Bazley against Temple for masses 3/2, 1 and 20 and charges −1, −1 and 10

In the 3D continuum (ħ = 1), three particles with masses 3/2, 1 and 20 and charges −1, −1 and 10 have
H = p₁²/3 + p₂²/2 + p₃²/40 + 1/r₁₂ − 10/r₁₃ − 10/r₂₃.
E is the bottom of the spectrum at zero total momentum.

Final and intermediate bounds are rounded outwards (lower ones down, upper ones up), with the masses around a fixed centre rounded up. Gaps come from the printed bounds.

1. Bazley's projection. Since p₃² = (p₁ + p₂)² = p₁²/3 − p₂²/2 + (3/2)((2/3)p₁ + p₂)², the kinetic energy is at least that of masses 1.47 and 1.03 around a fixed centre. Without 1/r₁₂ the ground state is exp(−14.7r₁₃ − 10.3r₂₃), at −147/2 − 103/2 = −125, and the next level is 309/8 higher. That alone gives E ≥ −125. The bare ground state has ⟨r₁₂⟩ = 3/29.4 + 3/20.6 − (3·14.7² + 7·14.7·10.3 + 3·10.3²)/(2·25³) ≤ 0.1829, so by Cauchy–Schwarz 1/r₁₂ is at least 1/0.1829 times its projector. That lifts this one state and leaves the next level where it is.
E ≥ −125 + min(1/0.1829, 309/8) ≥ −119.533. It also shows that H's second level is at least −86.375.

2. Unscreened exponents. For ψ = exp(−14r₁₃ − 9.52r₂₃),
Hψ/ψ = −1104509/9375 + 1/(30r₁₃) − 0.004/r₂₃ + 1/r₁₂ − 6.664·cos θ, with θ the angle at 3.
1/r₁₃ has mean and standard deviation 14, and 1/r₂₃ has 9.52; cos θ has mean 0 and variance 1/3. These are independent. Particle 2's cloud has the potential 1/r − (9.52 + 1/r)e^(−19.04r), and ⟨1/r₁₂²⟩ = ∫k dk/((1 + k²/784)(1 + k²/362.5216))².
⟨1/r₁₂⟩ = 14·9.52·(14² + 3·14·9.52 + 9.52²)/23.52³ ≈ 7.03193
⟨1/r₁₂²⟩ = 2·133.28²·286.6304/105.3696² − 8·133.28⁴·ln(14/9.52)/105.3696³ ≈ 85.0050, so Var(1/r₁₂) ≈ 35.557
⟨1/(r₁₂r₁₃)⟩ = 14²·9.52·33.04/23.52² ≈ 111.444, so their covariance is about 12.997
⟨1/(r₁₂r₂₃)⟩ = 9.52²·14·37.52/23.52² ≈ 86.0578, so their covariance is about 19.114
⟨cos θ/r₁₂⟩ = 133.28²/23.52³ ≈ 1.3653
H's mean is −1104509/9375 + (1/30)·14 − 0.004·9.52 + 7.03193, between −110.354 and −110.353, so E ≤ −110.353. Its variance, about ((1/30)·14)² + (0.004·9.52)² + 6.664²/3 + 35.557 + (1/15)·12.997 − 0.008·19.114 − 13.328·1.3653, is at most 33.10.
Temple's inequality, mean − variance/(second level − mean), gives E ≥ −110.354 − 33.10/(110.353 − 86.375) ≥ −111.735.

3. Screened exponents. For ψ = exp(−13.7r₁₃ − 9r₂₃),
Hψ/ψ = −1317367/12000 − 109/(600r₁₃) − 0.55/r₂₃ + 1/r₁₂ − 6.165·cos θ.
1/r₁₃ has mean and standard deviation 13.7, and 1/r₂₃ has 9.
⟨1/r₁₂⟩ = 13.7·9·(13.7² + 3·13.7·9 + 9²)/22.7³ ≈ 6.73143
⟨1/r₁₂²⟩ = 2·123.3²·268.69/106.69² − 8·123.3⁴·ln(13.7/9)/106.69³ ≈ 77.9974, so Var(1/r₁₂) ≈ 32.685
⟨1/(r₁₂r₁₃)⟩ = 13.7²·9·31.7/22.7² ≈ 103.918, so their covariance is about 11.697
⟨1/(r₁₂r₂₃)⟩ = 9²·13.7·36.4/22.7² ≈ 78.3890, so their covariance is about 17.806
⟨cos θ/r₁₂⟩ = 123.3²/22.7³ ≈ 1.2997
H's mean is −1317367/12000 − (109/600)·13.7 − 0.55·9 + 6.73143, between −110.488 and −110.487, so E ≤ −110.487. Its variance, about ((109/600)·13.7)² + (0.55·9)² + 6.165²/3 + 32.685 − (109/300)·11.697 − 1.1·17.806 − 12.33·1.2997, is at most 36.19.
Temple's inequality gives E ≥ −110.488 − 36.19/(110.487 − 86.375) ≥ −111.989.

4. Retuned exponents, aimed at Temple's bound. For ψ = exp(−13.9r₁₃ − 9.3r₂₃),
Hψ/ψ = −137569/1200 − 23/(600r₁₃) − 0.235/r₂₃ + 1/r₁₂ − 6.4635·cos θ.
1/r₁₃ has mean and standard deviation 13.9, and 1/r₂₃ has 9.3.
⟨1/r₁₂⟩ = 13.9·9.3·(13.9² + 3·13.9·9.3 + 9.3²)/23.2³ ≈ 6.91022
⟨1/r₁₂²⟩ = 2·129.27²·279.7/106.72² − 8·129.27⁴·ln(13.9/9.3)/106.72³ ≈ 82.1373, so Var(1/r₁₂) ≈ 34.386
⟨1/(r₁₂r₁₃)⟩ = 13.9²·9.3·32.5/23.2² ≈ 108.498, so their covariance is about 12.446
⟨1/(r₁₂r₂₃)⟩ = 9.3²·13.9·37.1/23.2² ≈ 82.8664, so their covariance is about 18.601
⟨cos θ/r₁₂⟩ = 129.27²/23.2³ ≈ 1.3382
H's mean is −137569/1200 − (23/600)·13.9 − 0.235·9.3 + 6.91022, between −110.449 and −110.448, so E ≤ −110.448. Its variance, about ((23/600)·13.9)² + (0.235·9.3)² + 6.4635²/3 + 34.386 − (23/300)·12.446 − 0.47·18.601 − 12.927·1.3382, is at most 26.38.
Temple's inequality gives E ≥ −110.449 − 26.38/(110.448 − 86.375) ≥ −111.545.

Result: −111.545 ≤ E ≤ −110.487. Relative to the trial state's total binding, 110.487, the gaps are 13.1% (no repulsion), 8.2% (Bazley), 1.1% (Temple, unscreened exponents), 1.4% (Temple, screened exponents) and 0.96% (Temple, retuned exponents). A large basis gives −110.545 (uncertified), 1 above the lower bound and 0.058 below the upper. By Eckart's inequality, the ground state's weight in exp(−13.7r₁₃ − 9r₂₃) is at least (110.487 − 86.375)/(111.545 − 86.375) ≥ 0.957.

Second case. Three particles with masses 3/2, 1 and 20 and charges −1/2, −1 and 10 have
H = p₁²/3 + p₂²/2 + p₃²/40 + 1/(2r₁₂) − 5/r₁₃ − 10/r₂₃.

1. Bazley's projection. Since p₃² = (p₁ + p₂)² = −p₁²/3 + p₂²/4 + (3/4)((4/3)p₁ + p₂)², the kinetic energy is at least that of masses 1.54 and 0.988 around a fixed centre. Without 1/(2r₁₂) the ground state is exp(−7.7r₁₃ − 9.88r₂₃), at −77/4 − 49.4 = −68.65, and the next level is 231/16 higher. That alone gives E ≥ −68.65. The bare ground state has ⟨r₁₂⟩ = 3/15.4 + 3/19.76 − (3·7.7² + 7·7.7·9.88 + 3·9.88²)/(2·17.58³) ≤ 0.2544, so by Cauchy–Schwarz 1/(2r₁₂) is at least (1/2)/0.2544 times its projector.
E ≥ −68.65 + min((1/2)/0.2544, 231/16) ≥ −66.685. It also shows that H's second level is at least −54.213.

2. Unscreened exponents. For ψ = exp(−6.98r₁₃ − 9.52r₂₃),
Hψ/ψ = −19511731/300000 + 7/(3000r₁₃) − 0.004/r₂₃ + 1/(2r₁₂) − 3.32248·cos θ, with θ the angle at 3.
1/r₁₃ has mean and standard deviation 6.98, and 1/r₂₃ has 9.52; cos θ has mean 0 and variance 1/3. These are independent. Particle 2's cloud has the potential 1/r − (9.52 + 1/r)e^(−19.04r), and ⟨1/r₁₂²⟩ = ∫k dk/((1 + k²/194.8816)(1 + k²/362.5216))².
⟨1/r₁₂⟩ = 6.98·9.52·(6.98² + 3·6.98·9.52 + 9.52²)/16.5³ ≈ 5.01020
⟨1/r₁₂²⟩ = 2·66.4496²·139.3508/41.91² − 8·66.4496⁴·ln(9.52/6.98)/41.91³ ≈ 43.0443, so Var(1/r₁₂) ≈ 17.942
⟨1/(r₁₂r₁₃)⟩ = 6.98²·9.52·26.02/16.5² ≈ 44.3289, so their covariance is about 9.3577
⟨1/(r₁₂r₂₃)⟩ = 9.52²·6.98·23.48/16.5² ≈ 54.5581, so their covariance is about 6.8610
⟨cos θ/r₁₂⟩ = 66.4496²/16.5³ ≈ 0.98295
H's mean is −19511731/300000 + (7/3000)·6.98 − 0.004·9.52 + (1/2)·5.01020, between −62.556 and −62.555, so E ≤ −62.555. Its variance, about ((7/3000)·6.98)² + (0.004·9.52)² + 3.32248²/3 + (1/4)·17.942 + (7/3000)·9.3577 − 0.004·6.8610 − 3.32248·0.98295, is at most 4.896.
Temple's inequality, mean − variance/(second level − mean), gives E ≥ −62.556 − 4.896/(62.555 − 54.213) ≥ −63.143.

3. Screened exponents. For ψ = exp(−6.7r₁₃ − 9.4r₂₃),
Hψ/ψ = −149939/2400 − 119/(600r₁₃) − 0.13/r₂₃ + 1/(2r₁₂) − 3.149·cos θ.
1/r₁₃ has mean and standard deviation 6.7, and 1/r₂₃ has 9.4.
⟨1/r₁₂⟩ = 6.7·9.4·(6.7² + 3·6.7·9.4 + 9.4²)/16.1³ ≈ 4.86225
⟨1/r₁₂²⟩ = 2·62.98²·133.25/43.47² − 8·62.98⁴·ln(9.4/6.7)/43.47³ ≈ 40.5754, so Var(1/r₁₂) ≈ 16.934
⟨1/(r₁₂r₁₃)⟩ = 6.7²·9.4·25.5/16.1² ≈ 41.5113, so their covariance is about 8.9342
⟨1/(r₁₂r₂₃)⟩ = 9.4²·6.7·22.8/16.1² ≈ 52.0731, so their covariance is about 6.3680
⟨cos θ/r₁₂⟩ = 62.98²/16.1³ ≈ 0.95045
H's mean is −149939/2400 − (119/600)·6.7 − 0.13·9.4 + (1/2)·4.86225, between −62.595 and −62.594, so E ≤ −62.594. Its variance, about ((119/600)·6.7)² + (0.13·9.4)² + 3.149²/3 + (1/4)·16.934 − (119/600)·8.9342 − 0.13·6.3680 − 3.149·0.95045, is at most 5.206.
Temple's inequality gives E ≥ −62.595 − 5.206/(62.594 − 54.213) ≥ −63.217.

4. Retuned exponents, aimed at Temple's bound. For ψ = exp(−6.84r₁₃ − 9.5r₂₃),
Hψ/ψ = −64.14609 − 0.098/r₁₃ − 0.025/r₂₃ + 1/(2r₁₂) − 3.249·cos θ.
1/r₁₃ has mean and standard deviation 6.84, and 1/r₂₃ has 9.5.
⟨1/r₁₂⟩ = 6.84·9.5·(6.84² + 3·6.84·9.5 + 9.5²)/16.34³ ≈ 4.944583
⟨1/r₁₂²⟩ = 2·64.98²·137.0356/43.4644² − 8·64.98⁴·ln(9.5/6.84)/43.4644³ ≈ 41.94761, so Var(1/r₁₂) ≈ 17.499
⟨1/(r₁₂r₁₃)⟩ = 6.84²·9.5·25.84/16.34² ≈ 43.01542, so their covariance is about 9.1945
⟨1/(r₁₂r₂₃)⟩ = 9.5²·6.84·23.18/16.34² ≈ 53.59356, so their covariance is about 6.6200
⟨cos θ/r₁₂⟩ = 64.98²/16.34³ ≈ 0.96784
H's mean is −64.14609 − 0.098·6.84 − 0.025·9.5 + (1/2)·4.944583, between −62.582 and −62.581, so E ≤ −62.581. Its variance, about (0.098·6.84)² + (0.025·9.5)² + 3.249²/3 + (1/4)·17.499 − 0.098·9.1945 − 0.025·6.6200 − 3.249·0.96784, is at most 4.189.
Temple's inequality gives E ≥ −62.582 − 4.189/(62.581 − 54.213) ≥ −63.083.

Result: −63.083 ≤ E ≤ −62.594. Relative to the trial state's total binding, 62.594, the gaps are 9.7% (no repulsion), 6.5% (Bazley), 0.88% (Temple, unscreened exponents), 1.00% (Temple, screened exponents) and 0.78% (Temple, retuned exponents). A large basis gives −62.618 (uncertified). By Eckart's inequality, the ground state's weight in exp(−6.7r₁₃ − 9.4r₂₃) is at least (62.594 − 54.213)/(63.083 − 54.213) ≥ 0.944.